Proving the ground-state spin of a seven-site cluster with 13 bonds as a site energy varies

The seven sites have one orbital each, and the 13 bonds are 1–2–…–7, 1–3, 1–4, 1–5, 2–4, 2–5, 3–5 and 4–7. The Hamiltonian is H = −t Σ hᵢⱼ + U Σ nᵢ↑nᵢ↓, where hᵢⱼ = Σσ (c†ᵢσ cⱼσ + h.c.) hops along a bond. Here t = 1 and U = 8, so energies are in units of t.

Let H(λ) be this Hamiltonian with the energy of sites 6 and 7 raised by λ. E(S) is the finite model's lowest energy with nine electrons and total spin S. Which spin is lowest at each point of 2 ≤ λ ≤ 6?

Lower bounds are rounded down, intervals where the spin is proved are rounded inwards, and those that contain a crossing outwards. Percentages come from the printed intervals.

Values on a grid prove nothing in between, but each E is a minimum of functions linear in λ, and so is concave. It therefore lies above the chord through any two lower bounds, between their points, and below the straight line ⟨H(λ)⟩ of any one trial state, whose slope is that state's occupation of the shifted sites. The lower bounds below come from verified Cholesky factorizations (the numbers of multiplets are 490 for S = 1/2 and 224 for S = 3/2; 0.3 s in all), and the lines from the lowest state at each point, rounded upwards.

λ | E(1/2) ≥ | line above E(1/2) | E(3/2) ≥ | line above E(3/2) | other spins ≥
2 | 15.5961 | 11.1033 + 2.2465λ | 15.3456 | 10.5446 + 2.4006λ | 16.1902
3.2 | 18.1698 | 11.5595 + 2.0658λ | 18.0828 | 11.1049 + 2.1807λ | 18.9712
4 | 19.7928 | 11.8135 + 1.9949λ | 19.7886 | 11.432 + 2.0892λ | 20.6860
4.5 | 20.7804 | 11.9808 + 1.9555λ | 20.8217 | 11.6245 + 2.0439λ | 21.7317
6 | 23.6138 | 12.7504 + 1.8106λ | 23.7893 | 12.3459 + 1.9073λ | 24.7929

The lines above E(1/2) from λ = 4.5 and 6 meet at λ ≈ 5.31125, at a height of 22.3669. The nearest rival chord, under E(3/2), is at 22.4267 there and clears both ends too, so S = 1/2 on that whole interval. Between λ = 4 and 4.5, the chord under E(1/2) minus the line 11.432 + 2.0892λ above E(3/2) goes from 0.0040 to −0.0530, which gives S = 3/2 from 4 up to 4.035. Between λ = 4.5 and 4, the chord under E(3/2) minus the line 11.9808 + 1.9555λ above E(1/2) goes from 0.04115 to −0.0142, which gives S = 1/2 from 4.5 down to 4.129. The points were chosen one at a time, each near the middle of a long stretch that was still open. Using every interval's chords and the lines from its two ends, they decide this much:

point added | proved | share of the range left open
2 and 6 | S = 3/2 on (2, 2.63); S = 1/2 on (5.42, 6) | 70%
4 | S = 3/2 on (2, 2.82) and (3.57, 4.02); S = 1/2 on (4.83, 6) | 39%
4.5 | S = 3/2 on (2, 2.82) and (3.57, 4.03); S = 1/2 on (4.07, 6) | 20%
3.2 | S = 3/2 on (2, 4.035); S = 1/2 on (4.064, 6) | 0.73%

The quartet and the doublet cross somewhere in 4.035 ≤ λ ≤ 4.064. At λ = 4 their lines' slopes are 2.0892 and 1.9949, so raising λ favours the doublet.